The C6–N1 π bond order in 1,3,5-triazine from energy bounds alone

1,3,5-Triazine, C₃H₃N₃, is the planar ring N–CH–N–CH–N–CH, numbered 1 to 6 in that order. The ring atoms lie on a circle in the yz plane, with z pointing from its centre to N1 and numbers increasing from +z towards +y, and outside bonds are radial. Its bonds, and their symmetric copies, are N1–C2 = 1.33 and C–H = 1.09 Å. Ĥ is the Coulomb Hamiltonian of 6 π electrons (36 more are frozen) in 6 orbitals: π₁² π₂² π₃² of Hartree–Fock (RHF) in cc-pVDZ, and the 3 virtual π combinations closest to the STO-3G space. Its rounded integrals define a finite-basis problem, not the continuum one. Energies are in mEh, with totals counted from E(RHF) = −278.705 Eh. The Fock levels are π₁ −603, π₂ −428, π₃ −428, π₄ 182, π₅ 182 and π₆ 414. Percentages are uncertified weights of vectors in excitations i → a of the RHF determinant (only the largest are listed).

ψ is the lowest of 95 ¹A₁ states (in C₂v), and A is the C6–N1 π bond order, ½(u†v + v†u) summed over spin, for their atomic p_x orbitals u and v, averaged over its C₂v images. Operators are projected on these states. Atomic orbitals are the valence STO-3G functions, projected on the active orbitals and Löwdin-orthogonalized. Enclose ⟨A⟩ in ψ from the concavity of the lowest energy of Ĥ + λA, using a sharp floor under the second level and these trial states, found anew at each λ in fixed orbitals: configuration interaction truncated by excitation rank. Bounds are rounded outwards. Widths are taken from the printed bounds; other table entries, intermediate steps and diagnostics use unrounded values.

As exceptions, the worked example's bounds on ⟨A⟩, its δ, each λ* and ratios quoted in the text come from the printed numbers. The Ritz bound U is rounded up, and Temple's L down.

Shell by shell, RHF gives 2×0.1665 (π₁) + 2×0.1622 (π₃) ≈ 0.657. A's spectrum lies between A₋ = −0.71 and A₊ = 0.71. With ψ as a trial state, the lowest ¹A₁ level of Ĥ + λ(A − 0.66) obeys E₀(λ) ≤ E₀(0) + λ(⟨A⟩ − 0.66). So ⟨A⟩ is enclosed by a Ritz bound U ≥ E₀(0) and Temple's L = E − σ²/(β − E) ≤ E₀(±λ), where E and σ are a trial state's mean energy and spread. β is the second level (at λ = 0, 26% π₁ → π₅) rounded down, and is proved by an untimed Cholesky factorization after lifting the lowest state. λ is in mEh.

CISDT (64 functions) has U = −70.9. At λ = 200, L = −81.25 − 84.757²/(212 + 81.25) ≈ −105.8, so ⟨A⟩ ≥ 0.66 + (−105.8 + 70.9)/200 ≈ 0.48. At λ = −500, L = −66.66 − 65.793²/(344 + 66.66) ≈ −78, so ⟨A⟩ ≤ 0.66 + (−70.9 + 77.2)/500 ≈ 0.68.
λ | E | σ | β | L | ⟨A⟩
−2000 | −105.4 | 60.8 | 305 | −114.5 | ≤ 0.69
−1000 | −75.0 | 62.3 | 336 | −84.5 | ≤ 0.68
−500 | −66.7 | 65.8 | 344 | −77.2 | ≤ 0.68
−200 | −66.8 | 70.2 | 338 | −79.0 | ≤ 0.71
−100 | −68.3 | 72.5 | 331 | −81.5 | ≤ 0.77
0 | −70.9 | 75.5 | 316 | −85.7 | –
50 | −72.8 | 77.3 | 292 | −89.2 | ≥ 0.29
100 | −75.1 | 79.4 | 266 | −93.6 | ≥ 0.43
200 | −81.2 | 84.8 | 212 | −105.8 | ≥ 0.48
500 | −127.4 | 120 | 36 | −215.8 | ≥ 0.37
1000 | −542.1 | 179 | −297 | −673.1 | ≥ 0.05

Summed over excited states, the uncertified curvature −E₀″(0) is χ = 2×0.0909²/391 (26% π₁ → π₅) + 2×0.0779²/592 (40% π₂ π₃ → π₄ π₅) + 2×0.107²/798 (22% π₃ → π₆) + 2×0.0691²/842 (21% π₁ π₂ → π₄ π₅) + … ≈ 0.000165. If the uncertainty δ = U − L(0) = 14.8 and χ stayed constant, ±λ would give a width of 2δ/λ + χλ, which is least, 0.14, at λ* = √(29.6/0.000165) ≈ 420. At the two best λ, though, E − L is 24 and 11. Of the actual 0.20, rounding aside, about 60% comes from the errors of L, 26% from curvature and the rest from the error of U. Upper bounds E cannot replace L: doing so at λ = ±50 would claim [0.6231, 0.6304], and miss the true 0.6216.

For each trial space, trying round λ in a range set by λ*, the excitation gap and A's spread, and with the width in units of 0.0358, the distance from RHF's 0.6574 to the uncertified true 0.6216:
trial | dimension | ms each | δ | λ* | best λ tried | lower | upper | width
RHF | 1 | <0.1 | 190 | 1500 | 200, −2000 | A₋ | A₊ | 40
CISD | 31 | <0.1 | 19 | 480 | 200, −1000 | 0.45 | 0.69 | 6.7
CISDT | 64 | 0.1 | 15 | 420 | 200, −500 | 0.48 | 0.68 | 5.6
CISDTQ | 89 | 0.2 | 0.34 | 64 | ±50 | 0.609 | 0.632 | 0.64
CISDTQ5 | 94 | 0.2 | 0.27 | 57 | ±50 | 0.610 | 0.631 | 0.59

From CISDT to CISDTQ5, δ shrinks 56-fold and the width 9.5-fold. The RHF value, 0.6574, is first excluded by CISDTQ, and CISDTQ5 proves that correlation in this space lowers ⟨A⟩ by 0.026 to 0.048. Of the uncertified shift, −0.0358, changes of occupation (chiefly π₁ −0.038, π₂ −0.084, π₃ −0.084, π₄ +0.085 and π₅ +0.085) supply −0.0398. The other 0.0040 is off-diagonal, A_pq times the density matrix, with its largest term from π₃–π₅ (2×0.0384×0.0502 ≈ 0.0039).